Two-dimensional H in a trap and in an electric field of 8: a short moment bootstrap, with its complete proof

An electron moves in the xz plane at distance r from a nucleus of charge 1 fixed at the origin. A harmonic trap of frequency 4 is centred on the origin. An electric field of 8 is parallel to z. E is the ground-state energy. In atomic units
  H = −∇²/2 + V, with V = −1/r + 8z + 8r².
A large variational calculation gives a computed E, which guides the searches but is not used in the proofs. The task is to bound E from both sides without a basis set, by a proof that can be checked by hand.

The configurations are |z| ≤ r. The lowest state is unique and has no nodes, so it is a function of r and z. With Δ = ∇²,
  |∇r|² = 1, |∇z|² = 1, ∇r·∇z = z/r, Δr = 1/r, Δz = 0.

Let ψ be the lowest state, ⟨X⟩ the mean of X with weight |ψ|², and g = ∇ ln ψ. For any function f, ⟨f(H − E)⟩ = 0, which after integrating by parts reads
  ⟨f|g|²/2 + f(V − E) − Δf/4⟩ = 0.
For any vector field Y, integrating by parts gives
  ⟨Y·g + div Y/2⟩ = 0,
where div(h∇v) = ∇h·∇v + hΔv. Here Y and ∇f must stay bounded near the charges, have no jumps, and grow at most like a power, so that no boundary term is left. The bootstrap keeps a few of these identities, forgets that they come from a wave function, and allows any probability distribution of the configuration and of g that satisfies them. The bound is the lowest energy of any allowed distribution. An identity that this distribution already satisfies can't improve it alone. One that it violates may not either, if other distributions tie with it. To prove a bound, add the identities with multipliers, so that f and Y become sums, and κ multiplies the virial theorem, ⟨|g|²/2 − V′/2⟩ = 0, where V′ is the derivative of V with respect to a dilation, which multiplies each term by its degree in length. Completing the square in g gives
  ⟨f(V − E) − κV′/2 − Δf/4 + div Y/2 − |Y|²/(2(f + κ))⟩ ≤ 0, provided that f ≥ 0 and f + κ ≥ 0.
So if the function in these brackets is nowhere negative with E₀ in place of E, then (E − E₀)⟨f⟩ ≥ 0, and E ≥ E₀. “Proved” means that this was verified rigorously for all configurations by Bernstein subdivision. Proved bounds are rounded outwards. Limits are for ε → 0⁺, and a vanishing probability can still add to a mean that is large there. The distributions are rounded, so they meet even the kept identities only to within about 3% of their terms.

Each round scans a list of 18 simple identities for single additions, taking each f with its matching Y. It also looks for groups, by adding all the identities up to some degree and, if they gain, dropping the least useful in turn. It sets aside additions that gain too little, are numerically doubtful, or would bring more than 6 new identities or 12 in all. Of the rest it keeps the one with the largest estimate of ln(old gap/new gap)/(n + 1), even if another has a better bound. Here n is the number of identities added, and the gap is to the computed E. Any other additions shown are picked afterwards, and only if their bounds are worse and don't nearly tie. The tests on the distributions also come afterwards, and play no part in the choice.

Start with (1) and (2):
  (1) f = 1: ⟨|g|²⟩/2 − ⟨1/r⟩ + 8⟨z⟩ + 8⟨r²⟩ − E = 0.
  (2) Y = ∇r: ⟨∇r·g⟩ + ⟨1/r⟩/2 = 0.
With f = 1 and Y = 2∇r, E ≥ −4.1 is proved.
The allowed distribution with the lowest energy is about this one (computed), which no wave function has:
  probability 1 at r = 0.5, z = −0.5 (along −z), with g = −2∇r
  probability 4ε at r = 2ε, z = 0 (at the origin, at 90° to +z), with g = −2∇r

Round 1. Some of the candidate identities, tested on this distribution with E = −4.1:
  (3) Y = ∇z: ⟨∇z·g⟩ = 0.
    Here the left side is 2.00.
  (4) Y = z∇r: ⟨z∇r·g⟩ + ⟨z/r⟩ = 0.
    Here the left side is 1.00 − 1.00 ≈ 0.00.
  (5) Y = z∇z: ⟨z∇z·g⟩ + 1/2 = 0.
    Here the left side is −1.00 + 0.50 ≈ −0.50.
  (6) Y = r∇r: ⟨r∇r·g⟩ + 1 = 0.
    Here the left side is −1.00 + 1.00 ≈ 0.00.
  (7) The virial theorem, from ⟨[H, G]⟩ = 0 for the generator G of dilations: ⟨|g|²⟩/2 − ⟨1/r⟩/2 − 4⟨z⟩ − 8⟨r²⟩ = 0.
    Here the left side is 2.00 − 2.00 + 2.00 − 2.00 ≈ 0.00.
  (8) f = z: ⟨z|g|²⟩/2 − ⟨z/r⟩ + 8⟨z²⟩ + 8⟨r²z⟩ − E⟨z⟩ = 0.
    Here the left side is −1.00 + 1.00 + 2.00 − 1.00 − 2.05 ≈ −1.05.
  (9) Y = r∇z: ⟨r∇z·g⟩ + ⟨z/r⟩/2 = 0.
    Here the left side is 1.00 − 0.50 ≈ 0.50.
Adding identities to those kept so far would give (computed):
  (3), (4), (5) and (6): E ≥ −1.73
  (7): no gain (meaning under about 1% of what is left to gain)
  (4) and (8): no gain
  (3): E ≥ −2.72
  (9): E ≥ −3.66
Keep (3), (4), (5) and (6). Leaving one of them out would give, for example (computed):
  (3), (4) and (6) alone: E ≥ −2.00
  (3), (4) and (5) alone: E ≥ −2.61
With none left out, the optimum is near f = 1 and Y = (2 + 2.51r + 1.02z)∇r + (1.12 − 0.605z)∇z.
The search goes on, and adds identities in four more rounds. A short proof is then sought for each round in turn, from the last back, and this is the latest round that gives one. The best bound proved along the way, by Bernstein subdivision, is E ≥ −1.245, with f = 1 + 0.22r² − 0.18rz, Y = (2.0702 + 1.62r + 0.909z + 2.2r² − 1.54rz)∇r + (0.863 + r − 0.335z)∇z and κ = 0.07.

For a short proof, settle for E₀ = −1.8. Try larger and larger scales for the multipliers, rounding them to whole numbers one at a time and optimizing the rest again. The shortest proof found has f = 17 and Y = (34 + 43r + 18z)∇r + (19 − 10z)∇z. Then
  Δf = 0
  div Y = 34/r + 76 + 36z/r
  |Y|² = (34 + 43r + 18z)² + (19 − 10z)² + 2z(19 − 10z)(34 + 43r + 18z)/r
  U = f(V − E₀) − Δf/4 + div Y/2 = 68.6 + 18z/r + 136z + 136r²
No term of f is negative, so it remains to show that 2fU ≥ |Y|². Multiply by D = 5r, which is positive:
  2DU = 686r + 180z + 1360rz + 1360r³
  D|Y|² = 7585r + 6460z + 14620r² + 12390rz + 20z² + 9245r³ + 7740r²z − 2180rz² − 1800z³
  N = D(2fU − |Y|²) = 4077r − 3400z − 14620r² + 10730rz − 20z² + 13875r³ − 7740r²z + 2180rz² + 1800z³
N/(Df²) is lowest near r = 0.58, z = −0.58, so try simple squares, including some that are small there, along with factors that can't be negative in any configuration, and choose among them by linear programming:
  N = 200(3 − 5r)²(r − z) + 100(4 − 7r)²(r − z) + 74r(3 − 7r − 2z)² + 2(9r + 44r² + 900z²)(r + z) + 20(r² − z²) + 11r + 50r² + 261r³ + 84rz²
In the final forms, every term is a product of squares and of factors that are nonnegative in the allowed ranges, so N ≥ 0 everywhere, and E ≥ −1.8.

For an upper bound, try ψ = P exp(−S), with S = αr and P a polynomial. With the parameters optimized (computed), a constant polynomial gives −0.170. Add up to three more terms, one at a time, for as long as each closes at least 5% of the gap to the computed E and leaves the working short.
For the first of them, eight candidates are tried. The best, and a few of those that do clearly worse, would give:
  z²: −0.230
  r²: −0.322
  z: −0.911
Keep z.
The other seven are tried for the next term, and are listed in the same way:
  rz²: −0.911
  r²: −0.925
  r³: −0.931
  r: −0.979
Keep r.
The other six are tried for the next term, and are listed in the same way:
  r²z: −1.021
  rz: −1.082
  z²: −0.983
Keep rz.

Take S = 4r and P = 2 − 2z + 5r − 6rz. By the variational principle E ≤ ⟨WP² + |∇P|²/2⟩/⟨P²⟩, where ⟨X⟩ is now the mean of X with weight exp(−2S). Here
  W = V + ΔS/2 − |∇S|²/2 = 1/r − 8 + 8z + 8r²
  P² = 4 + 20r − 8z + 25r² − 44rz + 4z² − 60r²z + 24rz² + 36r²z²
  |∇P|²/2 = 29/2 − 10z/r + 12r + 12z²/r − 60z + 18r² + 54z²
Averaged over directions, z → 0, z² → r²/2 and z³ → 0. The radial integral has the weight r, with r from 0 to ∞. Every integrand is then a polynomial times an exponential, and ∫rⁿ exp(−kr) = n!/kⁿ⁺¹.
With the exact means, ⟨P²⟩ = 3231/256 and ⟨WP² + |∇P|²/2⟩ ≈ −13.606, which proves E ≤ −1.078.

Together, −1.8 ≤ E ≤ −1.078, a window of 0.722.